C–H stretches of 2(5H)-furanone with 3 quanta

In 2(5H)-furanone (SMILES O=C1C=CCO1), take 2 C–H bonds that share their C atom, namely those of the CH₂ group, and no other motion. With Δrᵢ a bond's extension and Morse parameters a = 1.96 Å⁻¹, let xᵢ = aᵢΔrᵢ ∈ ℝ, pᵢ = −i∂/∂xᵢ and yᵢ = 1 − exp(−xᵢ). Masses, angles and B3LYP/def2-SVP force constants, rounded, give in cm⁻¹

H = 69.7(p₁² + p₂²) − 3.24p₁p₂ + 33600(y₁² + y₂²) + 790y₁y₂.

With eigenvalues E₀ ≤ E₁ ≤ … counted by multiplicity, enclose the cluster E₆ to E₉, in which the bonds share 3 quanta. All claims are about this model, not about experiment.

Bounds, including derived ones and the highest Ritz value, are rounded outwards (lower ones down, upper ones up), and the fraction paid for each cross term is rounded up. Percentages come from the printed numbers.

Uncoupled, the Morse levels are 3060.667(v + ½) − 69.7(v + ½)². In products of those states the cluster's diagonal energies are 11374.3 for |30⟩, |03⟩; 11656.4 for |21⟩, |12⟩. Moving one quantum gives elements such as ⟨30|H|21⟩ = −26.3 and ⟨21|H|12⟩ = −30.4; for harmonic bonds 1 and 2 with a single quantum it would be −1.62·21.96 + 395/21.96 = −17.6, where 21.96 is √(33600/69.7). The eigenvalues of this block are the usual local-mode estimate, and are not bounds.

To count levels, pay for each cross term out of its two squares (2|ab| ≤ a² + b²). That leaves 0.976 of the pᵢ² terms and 0.988 of the yᵢ² terms, so H is at least a sum of Morse oscillators with levels 3005.518(v + ½) − 68.0272(v + ½)². It gives E₆ ≥ 11171.7, which is 198 too low. But it has just 10 states with at most 3 quanta, and the lowest of the others, |04⟩, proves E₁₀ ≥ 13633.

That is 1943 above the highest Ritz value in those 10 products, 11689.63, so Temple's inequality, with that Ritz vector's variance, gives E₉ ≥ 11682.25. For the other levels it would divide by spacings inside the cluster. Lehmann's method needs only the outer gap: if (H − λ)(H − 13633) is negative on a j-dimensional space, then E_(10−j) > λ. The table gives the distance between Lehmann's and Ritz's bounds before rounding (but with their floating-point margins), for three levels and for the widest in the cluster, which is also given relative to the cluster's spread of 318.

quanta in the basis | functions | E₀ | E₆ | E₉ | widest | widest/spread | time
≤ 3 | 10 | 0.0020 | 4.4 | 7.4 | 7.6 | 2.4% | 20 ms
≤ 5 | 21 | 2.2×10⁻⁵ | 0.77 | 0.67 | 1.6 | 0.50% | 20 ms
≤ 7 | 36 | 7.2×10⁻⁷ | 0.021 | 0.016 | 0.030 | 0.0094% | 30 ms
≤ 9 | 55 | 1.5×10⁻⁷ | 0.00088 | 0.00072 | 0.00091 | 0.00029% | 30 ms

The best enclosures are 3025.76698 ≤ E₀ ≤ 3025.76699 and the following. The last column is the Ritz state's weight on products with all quanta in one bond, uncertified.

level | enclosure | block's eigenvalue | which is | weight
E₆ | [11369.4928, 11369.4938] | 11371.26 | too high | 0.99
E₇ | [11370.5740, 11370.5750] | 11372.34 | too high | 0.99
E₈ | [11627.0952, 11627.0962] | 11628.93 | too high | 0.01
E₉ | [11687.0549, 11687.0557] | 11688.76 | too high | 0.01

The same calculation encloses the lower clusters. The lowest 2 levels of a cluster span [32.787, 32.788] with 1 quantum, [8.2064, 8.2065] with 2 and [1.0802, 1.0822] with 3. So for these C–H bonds the span provably shrinks from 1 to 3 quanta.

Gaps and ratios use the printed bounds unless stated. Intermediate decimals and uncertified values are each rounded from full precision.